The best shape of cluster for the Kondo lattice model on the square lattice at n = 1

Spin-½ electrons move on an infinite two-dimensional lattice. Each site i also has a localized spin ½, labelled i′. The bond vectors, in the lattice basis, are (1,0), (0,1). Each site has four bonds.

  H = −Σ_bonds t T_ij + Σ_sites J_K S_i·S_i′,

with T_ij = Σ_σ (c†_iσ c_jσ + h.c.) and S_i the spin at i. Here t = 1 and J_K = 4. There is n = 1 electron per site, and e is the ground-state energy per site.

Which of these clusters of four sites gives the highest lower bound on e? Sites are named by position, so 10 is the site at (1,0).
  (a) 01 02 10 11
  (b) 00 01 02 11
  (c) 00 01 10 11

Bounds are rounded outwards (lower ones down, upper ones up), and a tiny safety margin can shift even round values. Gaps come from the printed numbers.

Averaging a ground state over the lattice's symmetries keeps its energy and gives equivalent terms equal means. So if a cluster operator h has the same total coefficient, for each type of term, as one cell of H, then e = ⟨h⟩, which is at least the lowest level λ of h over all sectors of particle number and Sᶻ. Particle–hole symmetry makes a chemical potential unnecessary. A cluster's means refer to the lowest state of h, or to a mixture if there are several. A cell has two bonds, so with the sites numbered as listed, equal weights are:
cluster | bonds | shape | weight of a bond | of a site
(a) | 12 14 34 | path | 2/3 | 1/4
(b) | 12 23 24 | star | 2/3 | 1/4
(c) | 12 13 24 34 | 4-ring | 1/2 | 1/4

Upper bounds come from trial states. Uncorrelated sites, filled at random so as to minimize just the on-site terms, have energy −3. A Fermi sea among frozen local spins (hardly any net spin) gives e ≤ −2.0254. Separate strips holding 4/5 of the bonds, in matrix-product states of bond dimension 120, give e ≤ −3.2666. A gap is the distance from a lower bound to −3.2666, relative to the energy −3 + 3.2666 = 0.2666 gained over the uncorrelated sites.

N lists the particle numbers in one optimal mixture, with uncertified probabilities.
cluster | equal weights | optimized weights | gap | N | seconds
(a) | −3.9624 | −3.7489 | 181% | 4 | 0.2
(b) | −3.9237 | −3.5034 | 89% | 4 | 0.2
(c) | −3.6770 | −3.6770 | 154% | 4 | 0.1

Cluster (b) is best after optimization, while with equal weights (c) is best. More bonds do not settle it: (c) has 4, against 3 in (b). Reweighting helps (b) most, by 0.4203.

The weights of (a) round to
  h = −0.99(T_12 + T_34)/2 − 1.01 T_14 + 3.91(S_1·S_1′ + S_4·S_4′)/2 + 0.09(S_2·S_2′ + S_3·S_3′)/2.
With 0, 1, 2, … electrons the lowest levels are about 0.00, −2.32, −3.61, −3.69, −3.749, −3.69, −3.61, −2.32, 0.00. The proved minimum gives e ≥ −3.7489.

For (b), h is the sum over rows of the coefficient times the average of the operators.
operators | equal share | mean at equal shares (uncertified) | optimized coefficient, rounded
S_i·S_i′, total 4:
  S_1·S_1′, S_3·S_3′, S_4·S_4′ | 3/4 | −0.61 | 0.1
  S_2·S_2′ | 1/4 | −0.36 | 3.9
The terms that leave no choice add −2(T_12 + T_23 + T_24)/3.
The levels are about 0.00, −3.33, −3.461, −3.482, −3.503, −3.482, −3.461, −3.33, 0.00. The proved minimum gives e ≥ −3.5034. Equal weights let ⟨S_2·S_2′⟩ exceed ⟨S_1·S_1′⟩ by 0.25, and the optimum brings both to about −0.60.

The gap 0.2368 of (b) splits among the terms of H by the difference of their uncertified means:
term | coefficient per site | mean in the bound | in the best trial state | part of the gap
T_ij | −2 | 0.5561 | 0.2643 | 0.584
S_i·S_i′ | 4 | −0.5978 | −0.6845 | −0.347

Two shapes can share H, each adding its own λ. Pairing (b) with (a) or (c) gains nothing at this precision.

Result: −3.5034 ≤ e ≤ −3.2666, a gap of 89%. The lower bound comes from cluster (b), as worked above.

With J_K set to zero, the optimized bounds become (a) −2.8285, (b) −2.3095 and (c) −2.0001, so now (c) is best.